Is the CCSD density matrix that of any state? Nitrosyl chloride (ClNO) with N–O at 1.6 Å, (14e, 10o)

The model geometry is Cs, with these bond lengths in Å: N–Cl 1.96; N–O 1.13. Angle: O–N–Cl 114°. From there N–O is set to 1.6 Å, the pieces moving rigidly. H is the Coulomb Hamiltonian of 14 electrons in the 10 natural orbitals of a ¹A′ CASSCF/cc-pVDZ solution, with 9 inner orbitals (8 a′, 1 a″) kept full. This finite model is defined by its integrals in double precision, and its lower bounds say nothing about the continuum.

Orbitals (Cs labels; main atomic weights):
1 (a′): O 2s
2 (a′): mainly s; N 2s 73%, O 2p 11%
3 (a″): Cl 3pπ
4 (a′): on O; O 2p 86%, N 2s 9%
5 (a′): σ(N–Cl, N–O); Cl 3p 40%, N 2p 38%
6 (a′): σ(N–O); N 2p 51%, O 2p 34%
7 (a″): π(N–O); O 2p 58%, N 2p 41%
8 (a″): π*(N–O); N 2p 54%, O 2p 42%
9 (a′): σ*(N–Cl); N 2p 44%, Cl 3p 34%
10 (a′): σ*(N–O); N 2p 53%, O 2p 33%

The determinant Φ with occupations |2222222000⟩ lies at −588.4840 hartree. E is H's lowest singlet eigenvalue, in millihartree (mEh) from there, and −E will be called the correlation energy. Which positivity conditions do the CCSD moments break, and does that take the CCSD energy below E?

Energy bounds are rounded outwards (lower ones down, upper ones up), and the Hartree–Fock, MP2, CCSD and CCSD(T) energies towards E. The bounds' gaps, and the percentages that follow, come from the printed numbers.

⟨H⟩ is linear in the one- and two-electron density matrices (the moments), so its minimum under conditions that every state obeys is a lower bound, here certified in interval arithmetic. The minimizing moments are called the optimum. With annihilators a, occupations n = a†a and their total N, ⟨B†B⟩ ≥ 0 for any linear combination B of monomials aa (D), a†a† (Q) or a†a (G). For aaa (T1) or a†aa (T2), the three-electron terms cancel in ⟨B†B + BB†⟩ ≥ 0. The moments are spin-invariant, and obey the sum rules ⟨X(N − 14)⟩ = ⟨XS_z⟩ = 0 for X = 1 or a†a.

Full CI (2,528 ¹A′ functions) gives a state Ψ with the leading weights |2222222000⟩ 0.755, |2222220200⟩ 0.090, |2222211101⟩ 0.014, |2222112011⟩ 0.012, |2222022020⟩ 0.011, |2222121101⟩ 0.0095. Another singlet lies only about 54 mEh higher, so an optimum may resemble a mixture of states more than Ψ. Ψ proves E ≤ −273.97 and is numerically exact, so a lower bound's gap to that is its own slack. MP2, CCSD (iterated from the CISD amplitudes) and CCSD(T) are floating-point values for the same H, on the restricted Hartree–Fock solution that Φ relaxes to. Its HOMO–LUMO gap is 0.46 hartree. In mEh from Φ, it lies at −10.63, MP2 at −218.61, CCSD at −255.87 and CCSD(T) at −274.01.

The CCSD moments are symmetrized matrix elements between its left (Λ) and right states. They obey the sum rules and give its energy, but since the two states differ, squares need not be positive. Like the optima, they are uncertified. In this selection, n with no arrow counts both spins, and S is an orbital's spin.
rounded mean of | Ψ | CCSD | DQG+T1+T2 | DQG
n₁ | 1.997 | 1.998 | 1.997 | 1.996
n₂ | 1.990 | 1.993 | 1.989 | 1.977
n₃ | 1.984 | 1.994 | 1.981 | 1.979
n₄ | 1.972 | 1.989 | 1.966 | 1.927
n₅ | 1.895 | 1.908 | 1.891 | 1.883
n₆ | 1.882 | 1.895 | 1.875 | 1.856
n₇ | 1.732 | 1.765 | 1.733 | 1.731
n₈ | 0.290 | 0.245 | 0.295 | 0.356
n₉ | 0.144 | 0.117 | 0.152 | 0.163
n₁₀ | 0.113 | 0.095 | 0.120 | 0.131
a†₈↑a†₈↓a₇↓a₇↑ | −0.292 | −0.284 | −0.288 | −0.283
a†₉↑a†₉↓a₅↓a₅↑ | −0.109 | −0.109 | −0.109 | −0.114
a†₉↑a†₉↓a₆↓a₆↑ | −0.105 | −0.107 | −0.106 | −0.109
S₅·S₆ | −0.022 | −0.022 | −0.023 | −0.025
S₇·S₈ | −0.021 | −0.015 | −0.020 | −0.011

An eigenvalue is the least value of a condition's mean square over B with coefficients of norm 1. For the CCSD moments:
condition | eigenvalue | its operator B
D | −0.0025 | 0.59 a₈↓a₈↑ − 0.54 a₁₀↓a₁₀↑ − 0.32 a₁₀↓a₉↑ + 0.32 a₁₀↑a₉↓ − 0.27 a₉↓a₉↑ + …
Q | −0.0032 | 0.76 a†₇↑a†₇↓ − 0.44 a†₆↑a†₆↓ + 0.26 a†₈↑a†₈↓ + 0.17 a†₅↑a†₆↓ − 0.17 a†₅↓a†₆↑ + …
G | −0.0067 | 0.41 a†₇↑a₈↑ + 0.41 a†₇↓a₈↓ + 0.37 a†₆↑a₁₀↑ + 0.37 a†₆↓a₁₀↓ + 0.28 a†₆↑a₉↑ + …
T1 | −0.0028 | 0.44 a₈↓a₈↑a₄↑ − 0.41 a₁₀↓a₁₀↑a₄↑ − 0.26 a₁₀↓a₉↑a₄↑ + 0.25 a₁₀↑a₉↓a₄↑ − 0.24 a₈↓a₈↑a₂↑ + …
T2 | −0.011 | 0.44 n₈↑a₇↑ + 0.38 n₈↓a₇↑ − 0.35 a†₇↓a₈↓a₈↑ − 0.32 n₇↓a₇↑ − 0.20 a†₇↓a₈↓a₇↑ + …

CCSD violates D, for example on orbitals 4 [on O], 7 [π(N–O)], 8 [π*(N–O)], 9 [σ*(N–Cl)] and 10 [σ*(N–O)]. Take B₁ = a₇↑a₄↑, B₂ = a₁₀↑a₈↑ and B₃ = a₉↑a₈↑.
rounded mean of | Ψ | CCSD
B₁†B₁ = n₄↑n₇↑ | 0.85559 | 0.87739
B₂†B₂ = n₈↑n₁₀↑ | 0.01481 | 0.00112
B₃†B₃ = n₈↑n₉↑ | 0.01659 | 0.00026
B₁†B₂ = a†₄↑a†₇↑a₁₀↑a₈↑ | 0.01844 | 0.01259
B₁†B₃ = a†₄↑a†₇↑a₉↑a₈↑ | −0.02798 | −0.01568
B₂†B₃ = n₈↑a†₁₀↑a₉↑ | 0.00121 | 0.00044
For B = B₁ − 13B₂ + 26B₃, the last column gives ⟨B†B⟩ = 0.87739 + 169×0.00112 + 676×0.00026 − 26×0.01259 − 52×0.01568 − 676×0.00044 = −0.19771, against 11.82096 in Ψ.

CCSD violates Q, for example on orbitals 7 [π(N–O)] and 8 [π*(N–O)]. Take B₁ = a†₈↑a†₈↓ and B₂ = a†₇↑a†₇↓.
rounded mean of | Ψ | CCSD
B₁†B₁ = (1−n₈↑)(1−n₈↓) = 1 − n₈↑ − n₈↓ + n₈↑n₈↓ | 0.8249 | 0.8520
B₂†B₂ = (1−n₇↑)(1−n₇↓) = 1 − n₇↑ − n₇↓ + n₇↑n₇↓ | 0.1094 | 0.0939
B₁†B₂ = a₈↓a₈↑a†₇↑a†₇↓ = a†₇↑a†₇↓a₈↓a₈↑ | −0.2919 | −0.2842
In the last column the cross term's size exceeds the Cauchy–Schwarz limit √(0.8520×0.0939) = 0.2828. For B = B₁ + 3B₂, ⟨B†B⟩ = 0.8520 + 9×0.0939 − 6×0.2842 = −0.0081, against 0.0581 in Ψ.

CCSD violates G, for example on orbitals 4 [on O], 6 [σ(N–O)], 7 [π(N–O)], 8 [π*(N–O)] and 9 [σ*(N–Cl)]. Take B₁ = a†₈↑a₄↓, B₂ = a†₈↑a₆↓ and B₃ = a†₇↑a₉↓.
rounded mean of | Ψ | CCSD
B₁†B₁ = n₄↓(1−n₈↑) = n₄↓ − n₄↓n₈↑ | 0.8480 | 0.8738
B₂†B₂ = n₆↓(1−n₈↑) = n₆↓ − n₆↓n₈↑ | 0.8176 | 0.8347
B₃†B₃ = (1−n₇↑)n₉↓ = n₉↓ − n₇↑n₉↓ | 0.0168 | 0.0037
B₁†B₂ = (1 − n₈↑)a†₄↓a₆↓ | 0.0004 | −0.0015
B₁†B₃ = a†₄↓a₈↑a†₇↑a₉↓ = a†₄↓a†₇↑a₉↓a₈↑ | −0.0456 | −0.0296
B₂†B₃ = a†₆↓a₈↑a†₇↑a₉↓ = a†₆↓a†₇↑a₉↓a₈↑ | −0.0569 | −0.0538
For B = B₁ + 2B₂ + 25B₃, the last column gives ⟨B†B⟩ = 0.8738 + 4×0.8347 + 625×0.0037 − 4×0.0015 − 50×0.0296 − 100×0.0538 = −0.3409, against 6.6500 in Ψ.

CCSD violates T1, for example on orbitals 3 [Cl 3pπ], 8 [π*(N–O)] and 9 [σ*(N–Cl)]. For B = a₉↑a₈↑a₃↑ (braces are anticommutators), {B†, B} = n₃↑n₈↑n₉↑ + (1−n₃↑)(1−n₈↑)(1−n₉↑) = 1 − n₃↑ − n₈↑ − n₉↑ + n₃↑n₈↑ + n₃↑n₉↑ + n₈↑n₉↑ has the mean 0.0131 in Ψ, but −0.0002 in CCSD.

CCSD violates T2, for example on orbitals 3 [Cl 3pπ], 5 [σ(N–Cl, N–O)], 7 [π(N–O)], 8 [π*(N–O)] and 10 [σ*(N–O)]. Take B₁ = a†₁₀↓a₇↑a₃↑ and B₂ = a†₅↓a₈↑a₃↑.
rounded mean of | Ψ | CCSD
{B₁†, B₁} = n₃↑n₇↑(1−n₁₀↓) + (1−n₃↑)(1−n₇↑)n₁₀↓ = n₁₀↓ + n₃↑n₇↑ − n₃↑n₁₀↓ − n₇↑n₁₀↓ | 0.82328 | 0.84169
{B₂†, B₂} = n₃↑(1−n₅↓)n₈↑ + (1−n₃↑)n₅↓(1−n₈↑) | 0.01204 | 0.00373
{B₁†, B₂} = [n₃↑ + (1−n₃↑)]a†₅↓a†₇↑a₁₀↓a₈↑ = a†₅↓a†₇↑a₁₀↓a₈↑ | 0.05936 | 0.05797
In the last column the cross term's size exceeds the Cauchy–Schwarz limit √(0.84169×0.00373) = 0.05603. For B = B₁ − 13B₂, ⟨B†B + BB†⟩ = 0.84169 + 169×0.00373 − 26×0.05797 = −0.03516, against 1.31468 in Ψ.

The lower bounds L are:
conditions | L | gap over −E | seconds
DQ | −1756.19 | 541% | 0.9
DQG | −303.09 | 11% | 1.4
DQG+T1 | −298.55 | 9.0% | 3.1
DQG+T1+T2 | −278.08 | 1.5% | 34
Each comes with an identity ⟨H⟩ − L = a sum of squares, which holds for any moments that obey the sum rules. Split by condition, the certificates found give, in mEh:
certificate | moments | D | Q | G | T1 | T2 | rounding | ⟨H⟩ − L
DQ | Ψ | 90.35 | 1391.86 | – | – | – | 0.01 | 1482.22
DQ | CCSD | 89.31 | 1411.01 | – | – | – | 0.00 | 1500.32
DQG | Ψ | 0.55 | 9.00 | 19.56 | – | – | 0.01 | 29.12
DQG | CCSD | 0.33 | 10.83 | 36.06 | – | – | 0.00 | 47.22
DQG+T1 | Ψ | 0.00 | 7.32 | 12.44 | 4.81 | – | 0.01 | 24.58
DQG+T1 | CCSD | 0.00 | 8.25 | 30.21 | 4.23 | – | −0.01 | 42.68
DQG+T1+T2 | Ψ | 0.00 | 0.20 | 0.27 | 0.00 | 3.63 | 0.01 | 4.11
DQG+T1+T2 | CCSD | 0.00 | 0.93 | 1.84 | 0.00 | 19.44 | 0.00 | 22.21

CCSD is at least 18.10 mEh above E (about 6.6% of −E), although no state has its moments. CCSD(T) lies within the last pair of printed bounds, which do not say on which side of E it is. MP2 is at least 55.36 mEh above E (about 20% of −E).